Lower bounds from smaller clusters, for charges (−2, −1, −3, +6) of masses (5, 3, 2, 1) in a plane

Four point charges move in a continuous plane, with H = Σ pᵢ²/2mᵢ + Σᵢ<ⱼ qᵢqⱼ/rᵢⱼ and ħ = 1. Particles 1 to 4 have charges −2, −1, −3, +6 and masses 5, 3, 2, 1. E is the bottom of the spectrum, at zero total momentum. Labels such as 14 name groups of particles. Bound E by splitting H.

Bounds are rounded outwards (lower ones down, upper ones up). Gaps, and percentages of them, come from the printed numbers.

If H is split into pieces, E is at least the sum of their ground energies. An attraction −g/r with kinetic energy νk²/2, where the momentum k is conjugate to the separation, has the ground energy −2g²/ν. An isolated pair has ν = 1/mᵢ + 1/mⱼ:
attracting pairs | g | ν | energy alone
14 | 12 | 1.2 | −240
24 | 6 | 4/3 | −54
34 | 18 | 1.5 | −432

Drop the repulsions (12, 13, 23) and divide each particle's kinetic energy equally among its attractions. Rounded down, the pairs get ν₁₄ = 8/15; ν₂₄ = 2/3; ν₃₄ = 5/6, so E ≥ −2[144/(8/15) + 36/(2/3) + 324/(5/6)] = −1425.6. Better, particle 4 gives 0.48 to 14 and 0.52 to 34. Then ν₁₄ = 0.68; ν₂₄ = 1/3; ν₃₄ = 1.02, and E ≥ −2[144/0.68 + 36/(1/3) + 324/1.02] ≥ −1274.9.

At zero total momentum p₁ can be eliminated, and any combination Σcₙpₙ with cⱼ − cᵢ = 1 (and c₁ = 0) is conjugate to the separation of i and j. A semidefinite program picks
k₁₄ = 0.394p₂ + 0.574p₃ + p₄, ν₁₄ = 0.894
k₂₄ = −0.75p₂ + 0.059p₃ + 0.25p₄, ν₂₄ = 0.696
k₃₄ = −0.039p₂ − 0.554p₃ + 0.446p₄, ν₃₄ = 1.311
To three decimals, Σνk² is 0.532p₂² + 0.699p₃² + 1.198p₄² + 0.399p₂·p₃ + 0.398p₂·p₄ + 0.399p₃·p₄, and twice the kinetic energy is 0.533p₂² + 0.7p₃² + 1.2p₄² + 0.4p₂·p₃ + 0.4p₂·p₄ + 0.4p₃·p₄. Unrounded, the latter minus the former is positive semidefinite. So E ≥ −2[144/0.894 + 36/0.696 + 324/1.311] ≥ −919.9.

A triple can also keep part of a repulsion. Each takes a positive part of the kinetic form, which fixes its three ν (rounded here, with their shares of the isolated values; the rest of each is spent in triples that lack that pair). Its energy is at least inf (hφ)/φ for its Hamiltonian h and any φ > 0 (Barta). Here log φ is a polynomial of 255 terms in compactified distances, and Bernstein expansions verify the infimum. With optimized shares:
124: potential −1.68/r₁₄ − 2.64/r₂₄ + 2/r₁₂, with ν₁₄ = 0.1623 (14%), ν₂₄ = 0.4290 (32%), ν₁₂ = 0.1553 (29%). Its pair 14 alone would have −34.78, and the triple is above −42.50.
134: potential −10.32/r₁₄ − 14.58/r₃₄ + 6/r₁₃, with ν₁₄ = 1.001 (83%), ν₃₄ = 1.211 (81%), ν₁₃ = 0.487 (70%). Its pair 34 alone would have −351.1, and the triple is above −459.09.
234: potential −3.36/r₂₄ − 3.42/r₃₄ + 3/r₂₃, with ν₂₄ = 0.4243 (32%), ν₃₄ = 0.2795 (19%), ν₂₃ = 0.2002 (24%). Its pair 34 alone would have −83.70, and the triple is above −89.42.
So E ≥ −42.50 − 459.09 − 89.42 ≥ −591.1.

From above, 200 correlated Gaussians give E ≤ −575.7, in ball arithmetic. Relative to that energy:
pieces | E ≥ | gap | seconds
pairs, equal shares | −1425.6 | 148% | –
pairs, tuned shares | −1274.9 | 121% | –
pairs, mixed momenta | −919.9 | 60% | 0.03
triples | −591.1 | 2.7% | 190
Thus −591.1 ≤ E ≤ −575.7, from the row for triples. Triples close 96% of the gap that pairs leave.

The rest is uncertified. The triples' own trial energies add up to −585.9, so up to about 34% of their gap comes from bounding them, and the rest from the splitting. With the repulsions dropped, the best triples would give about −887. In the Gaussian state the repulsion is 19.6 (12), 156 (13) and 29.6 (23), or 60% of the pairs' gap of 344.2. Each triple's mean in that state exceeds its bound. The last column is the loss, relative to |E|, of the best splitting without that triple and its copies.
triple | mean | excess, over all copies | loss without it
124 | −37.88 | 4.62 | 5.3%
134 | −454.41 | 4.68 | 38%
234 | −83.46 | 5.96 | 8.4%

The relaxations' optimal ⟨1/r⟩, beside the Gaussian state's:
pairs | coupling | pairs' optimum | triples' optimum | Gaussians
12 | +2 | dropped | 11 | 9.80
13 | +6 | dropped | 25 | 26.0
14 | −12 | 53.7 | 38 | 37.8
23 | +3 | dropped | 11 | 9.88
24 | −6 | 34.5 | 16 | 11.0
34 | −18 | 54.9 | 46 | 46.5